From DQ towards DQG, one inequality at a time: triplet BeB⁺, (4e, 8o)

The bond length is set to 1.82 Å. H is the Coulomb Hamiltonian of 4 electrons in the 8 natural orbitals of a ³B₁ CASSCF/def2-TZVP solution, with 2 inner orbitals (2 a₁) kept full. This finite model is defined by its integrals in double precision, and its lower bounds say nothing about the continuum.

Orbitals (C2v labels; main atomic weights; outer means beyond the valence shells):
1 (a₁): σ; B 2s 58%, Be 2s 25%
2 (a₁): σ on B; B 2p 52%, B 2s 34%
3 (b₁): π; B 2p 78%, Be 2p 21%
4 (b₂): B 2pπ
5 (b₁): π*; Be 2p 71%, B 2p 21%
6 (a₁): σ*; Be 2s 56%, B 2p 32%
7 (b₂): π*; Be 2p 54%, B 2p 12%, non-valence 34%
8 (a₁): outer

The determinant Φ with occupations |21100000⟩ and unpaired spins up lies at −38.8546 hartree. E is H's lowest triplet eigenvalue, in millihartree (mEh) from there, and −E will be called the correlation energy. Starting from the DQ lower bound, how much does each short violated inequality of type G buy?

Energy bounds are rounded outwards (lower ones down, upper ones up). The gaps and percentages that follow come from the printed numbers.

⟨H⟩ is linear in the one- and two-electron density matrices (the moments), so its minimum under conditions that every state obeys is a lower bound, here certified in interval arithmetic. The minimizing moments are called the optimum. With annihilators a, occupations n = a†a and their total N, ⟨B†B⟩ ≥ 0 for any linear combination B of monomials aa (D), a†a† (Q) or a†a (G). With S_z = S = 1, the sum rules are ⟨X(N↑ − 3)⟩ = ⟨X(N↓ − 1)⟩ = ⟨XS₊⟩ = 0 for X = 1 or a†a.

Full CI (96 ³B₁ functions) gives a state Ψ with the leading weights |21100000⟩ 0.936, |01120000⟩ 0.012, |12001000⟩ 0.0097, |10201000⟩ 0.0059, |10110010⟩ 0.0056, |11100100⟩ 0.0052 and occupations 1.919, 0.990, 0.985, 0.033, 0.030, 0.029, 0.007, 0.007. Ψ proves E ≤ −54.34 and is numerically exact, so a lower bound's gap to that is its own slack. DQ gives E ≥ −144.9, a gap of 167% of the correlation energy, and DQG gives E ≥ −57.01 (4.9%, in 0.9 s). Each step below finds a few monomials that expose a violation in the last optimum, imposes the condition on all their combinations (a small block of its matrix), and minimizes again. Progress is given as a share of the way from DQ to DQG. Moments are uncertified, and those of the DQ optimum include the occupations 1.750, 0.957, 0.705, 0.307, 0.079, 0.111, 0.066, 0.025.

Step 1. The optimum violates G on orbitals 1 [σ] and 2 [σ on B]. For B = a†₁↑a₂↑, B†B = (1−n₁↑)n₂↑ = n₂↑ − n₁↑n₂↑ has the mean 0.024 in Ψ, but −0.077 in that optimum. Then E ≥ −142.7, up by 2.2, and 2.5% of the way.

Step 2. The optimum violates G on orbital 1 [σ]. For B = a†₁↑a₁↓, B†B = (1−n₁↑)n₁↓ = n₁↓ − n₁↑n₁↓ has the mean 0.004 in Ψ, but −0.057 in that optimum. Then E ≥ −136.3, up by 6.4, and 9.8% of the way.

Step 3. The optimum violates G on orbitals 1 [σ] and 2 [σ on B]. Take B₁ = a†₁↑a₁↓ and B₂ = a†₂↑a₁↓.
rounded mean of | Ψ | after step 2
B₁†B₁ = (1−n₁↑)n₁↓ = n₁↓ − n₁↑n₁↓ | 0.004 | 0.000
B₂†B₂ = n₁↓(1−n₂↑) = n₁↓ − n₁↓n₂↑ | 0.006 | −0.013
B₁†B₂ = −n₁↓a†₂↑a₁↑ | 0.003 | 0.061
The last column's −0.013 for B₂ is already impossible, and the cross term makes it worse. For B = B₁ − B₂, ⟨B†B⟩ = 0.000 − 0.013 − 2×0.061 = −0.135, against 0.004 in Ψ. Then E ≥ −131.0, up by 5.3, and 16% of the way.

Step 4. The optimum violates G on orbitals 1 [σ], 2 [σ on B], 4 [B 2pπ] and 7 [π*]. Take B₁ = a†₂↑a₁↑ and B₂ = a†₄↑a₇↑.
rounded mean of | Ψ | after step 3
B₁†B₁ = n₁↑(1−n₂↑) = n₁↑ − n₁↑n₂↑ | 0.023 | 0.014
B₂†B₂ = (1−n₄↑)n₇↑ = n₇↑ − n₄↑n₇↑ | 0.005 | 0.007
B₁†B₂ = a†₁↑a₂↑a†₄↑a₇↑ = a†₁↑a†₄↑a₇↑a₂↑ | 0.000 | 0.064
In the last column the cross term's size exceeds the Cauchy–Schwarz limit √(0.014×0.007) = 0.010. For B = B₁ − B₂, ⟨B†B⟩ = 0.014 + 0.007 − 2×0.064 = −0.107, against 0.028 in Ψ. Then E ≥ −128.7, up by 2.3, and 18% of the way.

Step 5. The optimum violates G on orbitals 1 [σ], 2 [σ on B], 3 [π] and 5 [π*]. Take B₁ = a†₂↑a₁↓ and B₂ = a†₃↑a₅↓.
rounded mean of | Ψ | after step 4
B₁†B₁ = n₁↓(1−n₂↑) = n₁↓ − n₁↓n₂↑ | 0.006 | 0.013
B₂†B₂ = (1−n₃↑)n₅↓ = n₅↓ − n₃↑n₅↓ | 0.000 | −0.003
B₁†B₂ = a†₁↓a₂↑a†₃↑a₅↓ = a†₁↓a†₃↑a₅↓a₂↑ | 0.000 | −0.050
The last column's −0.003 for B₂ is already impossible, and the cross term makes it worse. For B = B₁ + B₂, ⟨B†B⟩ = 0.013 − 0.003 − 2×0.050 = −0.090, against 0.006 in Ψ. Then E ≥ −127.7, up by 1.0, and 20% of the way.

Step 6. The optimum violates G on orbitals 5 [π*] and 6 [σ*]. For B = a†₆↑a₅↑, B†B = n₅↑(1−n₆↑) = n₅↑ − n₅↑n₆↑ has the mean 0.021 in Ψ, but −0.029 in that optimum. Then E ≥ −127.2, up by 0.5, and 20% of the way.

Step 7. The optimum violates G on orbitals 1 [σ], 2 [σ on B] and 3 [π]. Take B₁ = a†₂↑a₁↓ and B₂ = a†₃↑a₃↓.
rounded mean of | Ψ | after step 6
B₁†B₁ = n₁↓(1−n₂↑) = n₁↓ − n₁↓n₂↑ | 0.006 | 0.018
B₂†B₂ = (1−n₃↑)n₃↓ = n₃↓ − n₃↑n₃↓ | 0.002 | 0.006
B₁†B₂ = a†₁↓a₂↑a†₃↑a₃↓ = a†₁↓a†₃↑a₃↓a₂↑ | 0.000 | 0.044
In the last column the cross term's size exceeds the Cauchy–Schwarz limit √(0.018×0.006) = 0.010. For B = B₁ − B₂, ⟨B†B⟩ = 0.018 + 0.006 − 2×0.044 = −0.064, against 0.008 in Ψ. Then E ≥ −126.4, up by 0.8, and 21% of the way.

Step 8. The optimum violates G on orbitals 1 [σ], 2 [σ on B], 4 [B 2pπ] and 7 [π*]. Take B₁ = a†₇↑a₂↑, B₂ = a†₁↑a₄↑ and B₃ = a†₁↓a₄↓.
rounded mean of | Ψ | after step 7
B₁†B₁ = n₂↑(1−n₇↑) = n₂↑ − n₂↑n₇↑ | 0.975 | 0.875
B₂†B₂ = (1−n₁↑)n₄↑ = n₄↑ − n₁↑n₄↑ | 0.013 | 0.042
B₃†B₃ = (1−n₁↓)n₄↓ = n₄↓ − n₁↓n₄↓ | 0.017 | 0.026
B₁†B₂ = a†₂↑a₇↑a†₁↑a₄↑ = a†₁↑a†₂↑a₇↑a₄↑ | 0.023 | 0.178
B₁†B₃ = a†₂↑a₇↑a†₁↓a₄↓ = a†₁↓a†₂↑a₇↑a₄↓ | 0.059 | 0.153
B₂†B₃ = a†₄↑a₁↑a†₁↓a₄↓ = −a†₁↓a†₄↑a₄↓a₁↑ | 0.001 | −0.022
For B = B₁ − 2B₂ − 2B₃, the last column gives ⟨B†B⟩ = 0.875 + 4×0.042 + 4×0.026 − 4×0.178 − 4×0.153 − 8×0.022 = −0.353, against 0.775 in Ψ. Then E ≥ −123.2, up by 3.2, and 25% of the way.

Step 9. The optimum violates G on orbitals 1 [σ], 2 [σ on B] and 8 [outer]. Take B₁ = a†₂↑a₁↑ and B₂ = a†₂↑a₈↑.
rounded mean of | Ψ | after step 8
B₁†B₁ = n₁↑(1−n₂↑) = n₁↑ − n₁↑n₂↑ | 0.023 | 0.034
B₂†B₂ = (1−n₂↑)n₈↑ = n₈↑ − n₂↑n₈↑ | 0.001 | 0.018
B₁†B₂ = (1 − n₂↑)a†₁↑a₈↑ | 0.000 | −0.054
In the last column the cross term's size exceeds the Cauchy–Schwarz limit √(0.034×0.018) = 0.025. For B = B₁ + B₂, ⟨B†B⟩ = 0.034 + 0.018 − 2×0.054 = −0.056, against 0.024 in Ψ. Then E ≥ −122.7, up by 0.5, and 25% of the way.

Step 10. The optimum violates G on orbitals 1 [σ] and 3 [π]. For B = a†₁↑a₃↑, B†B = (1−n₁↑)n₃↑ = n₃↑ − n₁↑n₃↑ has the mean 0.023 in Ψ, but −0.024 in that optimum. Then E ≥ −122.3, up by 0.4, and 26% of the way.

Some later steps, taken in the same way:
step | type | the block's lowest eigenvalue | E ≥ | of the way | gap over −E
15 | G | −0.015 | −118.5 | 30% | 118%
20 | G | −0.021 | −116.2 | 33% | 114%
30 | G | −0.0074 | −112.0 | 37% | 106%
40 | G | −0.0088 | −108.9 | 41% | 100%

At step 10, withdrawing the block of step 1, 2, 3, 4, 5, 6, 7, 8, 9 or 10 would cost under 0.1, under 0.1, 8.1, 0.6, 0.3, 0.4, 0.9, 3.8, 0.7 or 0.4 mEh. After step 40, the whole matrix still has an eigenvalue of −0.15 in G.